A particle in a polyiamond of 31 triangles

▲A ▼B ▲C ▼D ▲E ▼F ··
▼G ▲H ▼I ▲J ▼K ▲L ··
▲M ▼N ▲O ▼P ▲Q ▼R ▲S
▼T ▲U ▼V ▲W ▼X ▲Y ▼Z
·· ▼a ▲b ▼c ▲d ▼e ··

These equilateral triangles of side 1 are joined along their common edges. Bound the lowest eigenvalue λ₁ of the continuum −∇² with hard walls. Is the uncorrected Crouzeix–Raviart level a lower bound?

Bounds are rounded outwards (lower ones down, upper ones up), and the tabulated levels μ are rounded down. Gaps and percentages come from the printed numbers.

The area is 31√3/4, so Faber–Krahn gives λ₁ ≥ 1.353. Along the three lattice directions, chord lengths ℓ are at most (5, 5, 4) in O, P and V; (5, 4, 4) in N, Q, W and X; (4, 4, 4) in R. Each chord costs at least π²/ℓ², |∇ψ|² is 2/3 of the three squared derivatives' sum, and no triangle, listed or not, has a smaller Σ1/ℓ² than the first, so λ₁ ≥ (2π²/3)(1/25 + 1/25 + 1/16) ≥ 0.9376.

Crouzeix–Raviart functions are linear on each triangle and match only at edge midpoints. Their lowest level μ obeys μu = 16u − 4s, where s sums u over the other edges of an edge's two triangles. By Collatz–Wielandt, the largest s/u for any positive u on the 39 inner edges bounds μ from below:

edge | u | s | s/u ≤
AB | 11 | 14 + 26 = 40 | 3.637
AG | 14 | 11 + 39 = 50 | 3.572
BC | 26 | 11 + 29 + 54 = 94 | 3.616
CD | 29 | 26 + 54 + 25 = 105 | 3.621
CI | 54 | 26 + 29 + 64 + 77 = 196 | 3.630
DE | 25 | 29 + 19 + 43 = 91 | 3.640
EF | 19 | 25 + 43 = 68 | 3.579
EK | 43 | 25 + 19 + 70 + 42 = 156 | 3.628
GH | 39 | 14 + 64 + 63 = 141 | 3.616
HI | 64 | 54 + 39 + 63 + 77 = 233 | 3.641
HN | 63 | 39 + 64 + 45 + 80 = 228 | 3.620
IJ | 77 | 54 + 64 + 70 + 93 = 281 | 3.650
JK | 70 | 43 + 77 + 93 + 42 = 255 | 3.643
JP | 93 | 77 + 70 + 97 + 94 = 338 | 3.635
KL | 42 | 43 + 70 + 40 = 153 | 3.643
LR | 40 | 42 + 69 + 35 = 146 | 3.650
MN | 45 | 63 + 21 + 80 = 164 | 3.645
MT | 21 | 45 + 31 = 76 | 3.620
NO | 80 | 63 + 45 + 97 + 87 = 292 | 3.650
OP | 97 | 93 + 80 + 87 + 94 = 354 | 3.650
OV | 87 | 80 + 97 + 62 + 78 = 317 | 3.644
PQ | 94 | 93 + 97 + 69 + 83 = 342 | 3.639
QR | 69 | 40 + 94 + 83 + 35 = 252 | 3.653
QX | 83 | 94 + 69 + 77 + 61 = 301 | 3.627
RS | 35 | 40 + 69 + 18 = 127 | 3.629
SZ | 18 | 35 + 30 = 65 | 3.612
TU | 31 | 21 + 62 + 30 = 113 | 3.646
UV | 62 | 87 + 31 + 30 + 78 = 226 | 3.646
Ua | 30 | 31 + 62 + 16 = 109 | 3.634
VW | 78 | 87 + 62 + 77 + 58 = 284 | 3.642
WX | 77 | 83 + 78 + 58 + 61 = 280 | 3.637
Wc | 58 | 78 + 77 + 28 + 28 = 211 | 3.638
XY | 61 | 83 + 77 + 30 + 30 = 220 | 3.607
YZ | 30 | 18 + 61 + 30 = 109 | 3.634
Ye | 30 | 61 + 30 + 16 = 107 | 3.567
ab | 16 | 30 + 28 = 58 | 3.625
bc | 28 | 58 + 16 + 28 = 102 | 3.643
cd | 28 | 58 + 28 + 16 = 102 | 3.643
de | 16 | 30 + 28 = 58 | 3.625

So μ ≥ 16 − 4×84/23 = 32/23, from QR. Liu's bound 1/λ₁ ≤ 1/μ + (0.1893h)² allows for what such functions miss on triangles of side h. With h = 1 it gives λ₁ ≥ 1.325. From above, take a continuous piecewise linear ψ with these values on the lattice with h = 1/2, where dots lie on the wall:

     ·   ·   ·   ·   ·   ·   ·
   ·   3   5   5   5   2   ·
 ·   3   7  10  10   7   ·
   ·   6  12  15  14   8   ·
     ·  11  17  18  15   8   ·
   ·   8  16  20  19  15   7   ·
 ·   5  12  18  20  17  12   5   ·
   ·   7  13  17  17  13   6   ·
     ·   6  11  12  11   6   ·
       ·   4   6   6   4   ·
         ·   ·   ·   ·   ·

With Σψ² = 6352 and Σψψ′ = 17250 over neighbouring pairs, λ₁ ≤ 32(19056 − 17250)/(19056 + 17250) ≤ 1.592. On finer meshes, the same two methods give:

h | edges | μ | lower | upper | gap/upper | time
1/2 | 171 | 1.50165 | 1.4817 | 1.5815 | 6.3% | 10 ms
1/4 | 714 | 1.5200 | 1.5148 | 1.5441 | 1.9% | 20 ms
1/8 | 2916 | 1.526053 | 1.52475 | 1.53342 | 0.57% | 50 ms
1/16 | 11784 | 1.52801 | 1.52768 | 1.53032 | 0.17% | 0.6 s (also bounding λ₂ to λ₅)

Given λ₂ ≥ 3.21 from the last mesh, Lehmann–Goerisch with 1749 quartic functions narrows this to 1.5289701 ≤ λ₁ ≤ 1.5289764.

At h = 1, μ ≈ 1.450. With λ₁ ≈ 1.52897, and from h = 1 to 1/16, μ/λ₁ − 1 is −5.2%, −1.8%, −0.59%, −0.19% and −0.063%. So μ isn't seen to exceed λ₁ on these meshes, though only Liu's term guarantees a bound. That term accounts for 42% of the slack at h = 1/2 and 26% at 1/16.